The ground-state spin of spins 2 on a 12-site fragment of the face-centred cubic lattice

All 12 sites have spin s = 2. H = Σ J Sᵢ·Sⱼ over 26 bonds:
J = 1 on 1–5, 1–8, 2–4, 2–6, 2–8, 2–9, 2–10, 3–4, 3–7, 3–9, 4–9, 4–10, 5–8, 6–8, 6–9, 6–11, 6–12, 7–9, 7–11, 8–10, 8–12, 9–10, 9–11, 9–12, 10–12, 11–12
Without diagonalizing, which total spin from 0 to 24 has the least energy E(S)? M is the total Sᶻ.

Bounds are rounded outwards (lower ones down, upper ones up). Differences and the percentage come from the printed bounds.

Lieb–Mattis fails on the loop 1–5–8–1, with its 3 antiferromagnetic bonds. A best collinear state turns 4, 6, 7, 8, 9 down and frustrates 1–5, 2–10, 4–9, 6–8, 6–9, 7–9, 10–12, 11–12, for an energy −104 + 2×32 = −40 and |M| = 4. Others tie with it at |M| = 0 and 8. A matrix-product state certifies E(1) ≤ −57.234. Any sector with a lower bound above that is out.

Split H − 4M into solvable pieces, whose minima add up to a lower bound. S(A) sums the spins on the sites A, and a ⊗ b → c gives the sizes of two spins and of their sum. M′ is a piece's own M:
  S₃·S₄ − 2M′ is least at 2 ⊗ 2 → 1: −5 − 2×1 = −7; likewise S₇·S₁₁
  0.5 S(1,5,8)² − 2M′ is least at spin 1: 0.5×2 − 2×1 = −1
  0.5 S(2,6,8)² − 2M′ is least at spin 1: 0.5×2 − 2×1 = −1; likewise S(8,10,12)²
  0.5 S(3,7,9)² − 2M′ is least at spin 1: 0.5×2 − 2×1 = −1
  0.5 S(2,4,9,10)² − 2M′ is least at spin 1: 0.5×2 − 2×1 = −1; likewise S(6,9,11,12)²
The pieces' fields total 2 on 1, 5; 2×2 = 4 on 2, 3, 4, 6, 7, 10, 11, 12; 3×2 = 6 on 8, 9. The field missing or in excess on single spins costs at most 4×2×2 = 16. Subtract the squares' s(s+1) terms, 60. The sum is −2×7 − 1 − 2×1 − 1 − 2×1 − 16 − 60 = −96, so at M = S, E(S) ≥ −96 + 4S. That reaches −57.234 at S ≈ 9.69, and excludes S ≥ 10.

A moment bound minimizes ⟨H⟩ requiring only ⟨O†O⟩ ≥ 0 for spin polynomials O of a given degree (at degree 3, scalars and vectors on connected sites), and that S² acts as S(S+1) in the moments used. Optimality adds two facts about a sector's lowest state: ⟨[H, Sᵢ·Sⱼ×Sₖ]⟩ = 0, and ⟨[O, [H, O]]⟩ ≥ 0 for O = Σ c Sᵢ·Sⱼ. Certified bounds on E(S) (costs are for S = 1), with a dash where one wasn't run:
S | multiplets | degree 1 (24 moments, <0.1 s) ≥ | degree 2 (555, 0.4 s) ≥ | + optimality (555, 0.8 s) ≥ | + degree 3 (3921, 25 s) ≥ | trial ≤
0 | 383,251 | −68.836 | −58.184 | −57.946 | −57.085 | −56.562
1 | 1,106,886 | −70.480 | −58.767 | −58.524 | −57.678 | −57.234
2 | 1,709,566 | −71.209 | −58.950 | −58.715 | −57.875 | −57.171
3 | 2,134,286 | −71.533 | −58.741 | −58.517 | −57.689 | −57.207
4 | 2,353,626 | −71.472 | −58.138 | −57.929 | −57.121 | –
5 | 2,371,666 | −71.027 | −57.139 | – | – | –
6 | 2,219,426 | −70.200 | −55.742 | – | – | –
7 | 1,945,581 | −68.990 | −53.943 | – | – | –
8 | 1,605,251 | −67.396 | −51.740 | – | – | –
9 | 1,249,666 | −65.418 | −49.059 | – | – | –
The spins not listed are already excluded.

Degree 1 removes none; degree 2 removes S = 5 to 9; optimality removes none; degree 3 removes S = 0 and 4. E(1) is enclosed to 0.444 (0.78% of 57.234). The bounds don't decide among S = 1, 2 and 3. The trial energy for S = 3 is 0.027 above that for 1, and E(3) is enclosed to 0.482. The collinear 0, 4 and 8 are ruled out.

Uncertified mean ⟨Sᶻᵢ⟩ at M = S = 1 in the last relaxation (trial state in brackets): 0.35 (0.33) on {1,5}, 0.52 (0.54) on {2,6,10,12}, 0.36 (0.37) on {3,7}, −0.30 (−0.31) on {4,11}, −0.97 (−0.98) on {8}, −0.95 (−0.95) on {9}. Over all sites they add up to M, apart from rounding.